Two strictly correlated electrons in a dot of 14 squares

In the continuous plane, the density ρ is constant on unit squares, listed with their lowest corners: A (4,0) 0.3, B (6,0) 0.15, C (0,1) 0.05, D (1,1) 0.1, E (2,1) 0.15, F (3,1) 0.2, G (4,1) 0.2, H (5,1) 0.2, J (7,1) 0.1, K (8,1) 0.05, L (2,2) 0.1, M (3,2) 0.15, P (5,2) 0.15, Q (6,2) 0.1. Pairs at distance d repel with w = 1/d. V is the least mean repulsion of any plan, a joint distribution of the 2 positions with density ρ.

Bounds on V are rounded outwards (lower ones down, upper ones up). Gaps come from the printed numbers.

With ∫rρ = (9, 3.05) and ∫r²ρ ≈ 52.533, the mean d² of a pair is at most 2(52.533 − 90.303/2) ≈ 14.76, which would need a fixed centre of mass. As w is falling and convex in d², V ≥ 0.260.

A plan on cell centres becomes a continuous one, with the same distances, when all particles slide together across their cells. This one gives V ≤ 0.334:
probability | cells | d² | repulsion, rounded
0.1 | AL | 8 | 0.354
0.05 | AM | 5 | 0.447
0.15 | AP | 5 | 0.447
0.05 | BF | 10 | 0.316
0.1 | BM | 13 | 0.277
0.05 | CG | 16 | 0.250
0.05 | DG | 9 | 0.333
0.05 | DH | 16 | 0.250
0.15 | EH | 9 | 0.333
0.05 | FJ | 16 | 0.250
0.1 | FQ | 10 | 0.316
0.05 | GJ | 9 | 0.333
0.05 | GK | 16 | 0.250

For a lower bound, take any plan and round each coordinate up or down at random, independently and without bias, to a mesh of spacing h. That adds a variance of h²/6 on average, so if w″ ≤ κ the repulsion rises by at most κh²/6 for each pair and axis, or κh²/3 in all. Lowering 1/d to (3c² − d²)/(2c³) for d < c makes κ = 2/c³. Whatever the plan, each cell's weight goes equally to its corners, giving node occupations m. So for any potential u on the nodes, the rounded plan costs at least the mesh bound, Σmu + min(repulsion − Σu), minimized over all their configurations. For h = 1 and c = 3.1, with an optimal u rounded:
y = 0, x = 4, 5, 6, 7: m = 0.075, 0.075, 0.0375, 0.0375; u = 0.186, 0.203, 0.161, 0.101
y = 1, x = 0, 1, 2, 3, 4, 5, 6, 7, 8, 9: m = 0.0125, 0.0375, 0.0625, 0.0875, 0.175, 0.175, 0.0875, 0.0625, 0.0375, 0.0125; u = 0.004, 0.05, 0.113, 0.186, 0.258, 0.274, 0.2, 0.126, 0.066, 0.02
y = 2, x = 0, 1, 2, 3, 4, 5, 6, 7, 8, 9: m = 0.0125, 0.0375, 0.0875, 0.15, 0.1375, 0.1375, 0.1125, 0.05, 0.0375, 0.0125; u = 0, 0.046, 0.12, 0.194, 0.254, 0.27, 0.208, 0.134, 0.062, 0.016
y = 3, x = 2, 3, 4, 5, 6, 7: m = 0.025, 0.0625, 0.0375, 0.0375, 0.0625, 0.025; u = 0.081, 0.152, 0.191, 0.208, 0.169, 0.097
Rounded down, Σmu is 0.3709 and the minimum is −0.0785, with particles at (2, 1) and (6, 2).

Finer meshes, with upper bounds from sliding plans across cells of side h (the best of which stands for V in gap/V), give
h | nodes | c | mesh bound | κh²/3, rounded up | V ≥ | V ≤ | gap/V | time
1 | 30 | 3.1 | 0.292 | 0.023 | 0.269 | 0.334 | 21% | 0.02 s
1/2 | 88 | 3 | 0.3021 | 0.0062 | 0.2959 | 0.3134 | 5.6% | 0.04 s
1/3 | 174 | 2.8 | 0.3067 | 0.0034 | 0.3033 | 0.3123 | 2.9% | 0.08 s
1/4 | 288 | 2.8 | 0.3073 | 0.0019 | 0.3054 | 0.3108 | 1.7% | 0.2 s
1/6 | 600 | 2.8 | 0.3077 | 0.0009 | 0.3068 | 0.3103 | 1.1% | 0.6 s
1/8 | 1024 | 2.7 | 0.30885 | 0.00053 | 0.30832 | 0.31006 | 0.56% | 2 s

Averages over the finest plan (uncertified):
one electron in | its partner's position | distance
A, around (4.5, 0.5) | (4.5, 2.7) | 2.9
B, around (6.5, 0.5) | (3.6, 2.0) | 3.4
C, around (0.5, 1.5) | (4.6, 1.5) | 4.2
D, around (1.5, 1.5) | (5.0, 1.6) | 3.5
E, around (2.5, 1.5) | (5.6, 1.7) | 3.2
F, around (3.5, 1.5) | (6.7, 1.5) | 3.3
G, around (4.5, 1.5) | (4.5, 1.4) | 3.9
H, around (5.5, 1.5) | (2.4, 1.7) | 3.2
J, around (7.5, 1.5) | (3.9, 1.4) | 3.6
K, around (8.5, 1.5) | (4.4, 1.4) | 4.2
L, around (2.5, 2.5) | (5.0, 0.9) | 3.0
M, around (3.5, 2.5) | (5.4, 0.3) | 3.0
P, around (5.5, 2.5) | (3.6, 0.6) | 2.9
Q, around (6.5, 2.5) | (3.9, 1.0) | 3.1